Moment hierarchy for a Kitaev–Heisenberg-type model on the square-octagon lattice, K = (−1, −1), J = 0.3

Spins 1/2 with Pauli matrices σ = (X, Y, Z) sit on the infinite square-octagon lattice (4.8²). Its 2D cell has eight sites (A1 to A8), and A5(0,1) is A5 shifted by (0,1) cells. Each cell's twelve bonds form two symmetry classes:
class 1, K₁ = −1: x-bonds A1–A8, A2–A5, A3–A4, A6–A7; y-bonds A1–A3, A2–A7, A4–A8, A5–A6 (making squares)
class 2, K₂ = −1: z-bonds A1–A2, A3–A5(0,1), A4–A6(1,1), A7–A8(−1,0) (making dimers)
H = Σ K σᵞᵢσᵞⱼ + J Σ σᵢ·σⱼ counts each bond once, with J = 0.3. Here γ is the bond's own axis. Bound the ground-state energy per site, e.

Bounds and proved ranges are rounded outwards (lower ends down, upper ends up), and a tiny safety margin can shift even round values. Gaps and percentages come from the printed numbers.

Let k₁, k₂ be the means of ⟨σᵞσᵞ⟩ over each class and c₁, c₂ those of ⟨σ·σ⟩ over each class. Then e = −k₁ − 0.5 k₂ + 0.3 c₁ + 0.15 c₂. A symmetry that permutes the bonds' axes permutes X, Y and Z with them, by a rotation that includes time reversal if the permutation is odd. One bond is diagonal in Bell states, with levels 0.1, 1.3, −0.7, −0.7. Term by term, e ≥ −(3/2) × 0.7 = −1.0500.

Any state bounds e from above. These repeat a unit along the given cell vectors, perhaps with commuting or disjoint gates on top, so that interval arithmetic can evaluate them on the infinite lattice.
optimized unit | repeated by | e ≤
eight unentangled spins | (1,0) (0,1) | −0.65 + 10⁻⁶
eight spins with 12 commuting gates exp(−iθSᶻSᶻ), one a bond, in local axes | (1,0) (0,1) | −0.6889
one 16-site and one 8-site cluster | (1,1) (1,−2) | −0.6909
one 16-site cluster joined by four 4-site gates | (1,1) (1,−1) | −0.6923

The matrix ⟨P†Q⟩ over any list of operators is positive semidefinite in every state. A ground state averaged over symmetries keeps its energy, so entries can be equated under translations and 16 point operations, and many vanish or coincide by spin symmetries and time reversal. Optimizing over the remaining entries, or moments, is a semidefinite program, whose dual certificate is verified in interval arithmetic. The list is centred on A1, with 1 included, and reach is the sum of an operator's sites' distances from the centre, in bonds. For example, with A1, A8, A3, A2 as sites 0 to 3, the matrix's real part includes
P \ Q | X₀ | X₁ | X₂ | iZ₀Y₂ | iZ₀Y₃
X₀ | 1 | k₁ | ⟨X₀X₂⟩ | k₁ | ⟨Y₀Y₃⟩
X₁ | k₁ | 1 | ⟨X₁X₂⟩ | 0 | 0
X₂ | ⟨X₀X₂⟩ | ⟨X₁X₂⟩ | 1 | −⟨Z₀Z₂⟩ | 0
iZ₀Y₂ | k₁ | 0 | −⟨Z₀Z₂⟩ | 1 | ⟨Y₂Y₃⟩
iZ₀Y₃ | ⟨Y₀Y₃⟩ | 0 | 0 | ⟨Y₂Y₃⟩ | 1

rung | operators added (how many) | moments | e ≥ | relative gap to −0.6923 | uncertified k₁, k₂, c₁, c₂ | seconds
1 | X, Y, Z to reach 1 (12); H's own bond strings to reach 1 (9) | 10 | −0.7682 | 11% | 0.57, 0.57, 0.19, 0.19 | <0.1
2 | X, Y, Z to reach 4 (84); H's own bond strings to reach 5 (54) | 314 | −0.7682 | 11% | 0.57, 0.57, 0.19, 0.19 | 0.1
3 | other Pauli strings on bonds to reach 3 (54) | 406 | −0.7279 | 5.1% | 0.51, 0.51, 0.09, 0.07 | 0.1
4 | products of spins two steps apart to reach 2 (72) | 833 | −0.7120 | 2.8% | 0.47, 0.52, 0.01, 0.10 | 0.5
5 | three-spin products to reach 2 (81) | 1254 | −0.7058 | 2.0% | 0.50, 0.44, 0.07, −0.04 | 1
6 | H's own bond strings to reach 9 (153); other Pauli strings on bonds to reach 9 (306); products of spins two steps apart to reach 4 (180); three-spin products to reach 5 (351) | 6831 | −0.6997 | 1.1% | 0.51, 0.38, 0.08, −0.18 | 79
Three-spin products live on connected triples.

Starting from rung 5's −0.7058, each group of operators is either dropped or extended by one shell, and the extensions' gains were used to choose rung 6:
operators | e ≥ if dropped | next reach (how many) | moments | e ≥ if extended
X, Y, Z | −0.7078 | 5 (123) | 1713 | −0.7058
H's own bond strings | −0.7086 | 7 (99) | 1664 | −0.7052
other Pauli strings on bonds | −0.7079 | 5 (108) | 1641 | −0.7050
products of spins two steps apart | −0.7108 | 4 (180) | 2276 | −0.7041
three-spin products | −0.7120 | 3 (243) | 1580 | −0.7027
Dropping three-spin products costs most, 0.0062 or 46% of that rung's gap. Of the extensions that were run, that of three-spin products gains most, 0.0031 or 23% of that rung's gap. Adding other Pauli strings on bonds gained 0.0403 at first, but only 0.0021 of that is lost by dropping them now.

Rung 6 raises the −1.0500 found by hand to −0.6997, with a separate certificate that isn't printed. So −0.6997 ≤ e ≤ −0.6923, which is 0.0423 to 0.0497 below the unentangled state's −0.65. Diagonalizing 16 sites with periods (1,1) (1,−1) gives an uncertified −0.6936. Minimizing and maximizing a mean under rung 5 and e ≤ −0.6923 bounds it too.
symmetry-averaged mean | rung 6, uncertified | best trial state | proved range
k₁ | 0.510 | 0.568 | 0.162 to 0.649
k₂ | 0.375 | 0.196 | 0.055 to 0.949
c₁ | 0.080 | 0.188 | not run
c₂ | −0.176 | −0.549 | −0.837 to 0.939

At other values of J, rung 5 and a state with commuting gates, its repeating unit and angles chosen afresh for each row, give these bounds, beside the rung's uncertified means:
J | e ≥ | e ≤ | relative gap | k₁ | k₂ | c₁ | c₂
−0.3 | −1.1639 | −1.0975 | 6.1% | 0.55 | 0.48 | 0.83 | 0.81
−0.1 | −0.9334 | −0.8397 | 11% | 0.58 | 0.51 | 0.71 | 0.66
0.1 | −0.7679 | −0.6966 | 10% | 0.57 | 0.50 | 0.41 | 0.32
0.5 | −0.7501 | −0.7499 | 0.027% | 0.34 | 0.31 | −0.31 | −0.38
0.7 | −0.9413 | −0.8887 | 5.9% | −0.13 | −0.07 | −1.11 | −0.95
1.1 | −1.8200 | −1.5983 | 14% | −0.50 | −0.46 | −1.58 | −1.46